Bounds on ground-state correlations in the pair-hopping model on the diamond chain at n = 1/3

Spin-½ electrons move on an infinite one-dimensional lattice with sites A, B and C in each cell. Each cell's bonds, with the far end's cell offset in brackets, are A–B, A–C, B–A(1), C–A(1). Coordination numbers are 4 for A, and 2 for B and C.

  H = Σ_bonds [−t T_ij − W P_ij] + Σ_sites U d_i,

with T_ij = Σ_σ (c†_iσ c_jσ + h.c.), n_i = n_i↑ + n_i↓, d_i = n_i↑ n_i↓ and P_ij = c†_i↑ c†_i↓ c_j↓ c_j↑ + h.c. Here t = 1, W = −2 and U = 2. There are n = 1/3 electrons per site, or 1 per cell, and e is the ground-state energy per site. What can be proved about ⟨d(A0)⟩ and ⟨S(A0)·S(B0)⟩, with S_i the spin at i, and about other local means, in any ground state averaged over the translations and point symmetries of H? Sites are named by position, so B1 is site B of cell 1.

Bounds and proved ranges are rounded outwards (lower ends down, upper ends up). Percentages and ratios come from the printed numbers.

Averaging also over spin rotations changes none of the means bounded here. The state's expectation values (moments) have the given density, and obey four more kinds of constraint. Minimizing and maximizing a mean over all symmetric moments that do so is a semidefinite program, whose dual certifies the range.

Positivity: ⟨O†O⟩ ≥ 0 for every O on one bond, and for all linear combinations of the following. Operators are taken from windows: those of radius 0 to 4, counted in bonds, around the site A0 hold 1, 5, 7, 11 and 13 sites. The largest supplies c_i; b_i. That of radius 1 supplies S_i; {n_i, n_i²}; c_i c_i; c†_i c_j; c_i c_j; ñ_i c_j; S_i c_j; c†_i c_j c_j; S_i S_j; c†_i c_j c_k. Here a pair i, j is a bond; a triple i, j, k is any three connected sites; ñ_i = n_i − 1; b_iσ = (2n_i,−σ − 1)c_iσ. Adjoints and all spin components are included. Positivity is also imposed for all O on the sites A0 B0 C0 A1. These involve 716 moments and give e ≥ −0.7928.

Energy: a ground state lies below every trial state. Uncorrelated sites, filled at random so as to minimize just the on-site terms, have energy 0. A Hartree–Fock state in a doubled cell (local spins up to 0.22, hardly any net spin) gives e ≤ −0.6777. Matrix-product states of bond dimension 16, 40 and 100 give e ≤ −0.7563, −0.7600 and −0.7607. So the moments' energy is held below −0.7607.

Stationarity: ⟨[H, O]⟩ = 0 for every number-conserving O. A search among O of low degree gave seven independent equations with no new moments, raising the bound to −0.7925. An example follows. We write R_kij = c†_k↑ c†_k↓ (c_i↓ c_j↑ + c_j↓ c_i↑) + h.c.
O = Σ_σ c†_iσ c_jσ − h.c., with i = B1, j = A1, gives after merging equivalent terms
  −2⟨n(A1)⟩ + 2⟨n(B1)⟩ + ⟨T(B1,C1)⟩ − ⟨T(A1,A2)⟩ + ⟨T(B0,B1)⟩ + ⟨T(C0,B1)⟩ − 2⟨R(B1,A1,C1)⟩ + 2⟨R(A1,B1,A2)⟩ − 2⟨R(B0,A1,B1)⟩ − 2⟨R(C0,A1,B1)⟩ = 0.
From the best trial state's unrounded means these terms are about −1.00, 0.50, 0.40, −0.62, 0.25, 0.25, 0.01, 0.17, 0.02 and 0.02, which cancel to two decimals. Without stationarity, the moments found at the lowest and highest ⟨d(A0)⟩ make it 0.27 and −0.30.

Stability: the state is a ground state of H − μN for some chemical potential μ, so ⟨O†[H − μN, O]⟩ ≥ 0. This is imposed for linear combinations of one-site operators from the window of radius 1. Since μ is unknown, they have to conserve N. For Hermitian O it is the sum rule ⟨[O, [H, O]]⟩ ≥ 0, and with X_ij = Σ_σ (c†_iσ c_jσ + h.c.) n_i,−σ:
  O = n(A0) gives 4⟨T(A0,B0)⟩ − 32⟨P(A0,B0)⟩ ≥ 0;
  O = d(A0) gives −8⟨P(A0,B0)⟩ + 4⟨X(A0,B0)⟩ ≥ 0;
  O = Sᶻ(A0) gives ⟨T(A0,B0)⟩ ≥ 0.

The table has the proved ranges as constraints are added, and then as some are weakened again.
constraints | ⟨d(A0)⟩ | ⟨S(A0)·S(B0)⟩ | seconds
single bonds and energy | 0.000 to 0.234 | −0.0954 to 0.0161 | <0.1
positivity and energy | 0.001 to 0.184 | −0.0573 to −0.0037 | 10
+ stationarity | 0.011 to 0.160 | −0.0545 to −0.0079 | 10
+ stability | 0.011 to 0.160 | −0.0545 to −0.0079 | 11
all four, with the mean-field ceiling −0.6777 | 0.000 to 0.243 | −0.0725 to 0.0151 | 8
no energy ceiling | 0.000 to 0.334 | −0.1150 to 0.0834 | 7
no energy ceiling and no stability | 0.000 to 0.347 | −0.1150 to 0.0834 | 6
For ⟨d(A0)⟩, stationarity narrows the range by 19%. With no ceiling it is 2.2 times as wide. For ⟨S(A0)·S(B0)⟩, stationarity narrows the range by 13%. With no ceiling it is 4.3 times as wide.

With all constraints, the proved ranges are these, beside uncertified values.
mean | bonds apart | proved range | best trial state | mean field
⟨n(B0)⟩ | 0 | 0.216 to 0.276 | 0.249 | 0.244
⟨n(A0)⟩ | 0 | 0.448 to 0.567 | 0.502 | 0.513
⟨d(A0)⟩ | 0 | 0.011 to 0.160 | 0.045 | 0.019
⟨d(B0)⟩ | 0 | 0.000 to 0.050 | 0.001 | 0.015
⟨T(A0,B0)⟩ | 1 | 0.362 to 0.610 | 0.584 | 0.583
⟨T(B0,B1)⟩ | 2 | 0.051 to 0.388 | 0.254 | 0.271
⟨T(B0,C0)⟩ | 2 | 0.081 to 0.524 | 0.403 | 0.487
⟨S(A0)·S(B0)⟩ | 1 | −0.0545 to −0.0079 | −0.0376 | −0.0275
⟨S(B0)·S(C0)⟩ | 2 | −0.061 to 0.001 | −0.031 | −0.022
⟨S(B0)·S(C1)⟩ | 2 | −0.079 to 0.022 | −0.013 | −0.006
⟨n(A0) n(B0)⟩ | 1 | 0.018 to 0.096 | 0.074 | 0.065
⟨n(B0) n(C1)⟩ | 2 | 0.000 to 0.162 | 0.053 | 0.045
⟨P(A0,B0)⟩ | 1 | −0.166 to 0.011 | −0.005 | 0.025

The sign of the spin correlation is antiferromagnetic for ⟨S(A0)·S(B0)⟩, and left open for ⟨S(B0)·S(C0)⟩ and ⟨S(B0)·S(C1)⟩. The ranges prove, for instance, ⟨n(A0)⟩ > ⟨n(B0)⟩. They exclude the mean-field value of ⟨P(A0,B0)⟩. The energy itself is known to 4.2% of the 0.7607 gained over the uncorrelated sites: −0.7925 ≤ e ≤ −0.7607.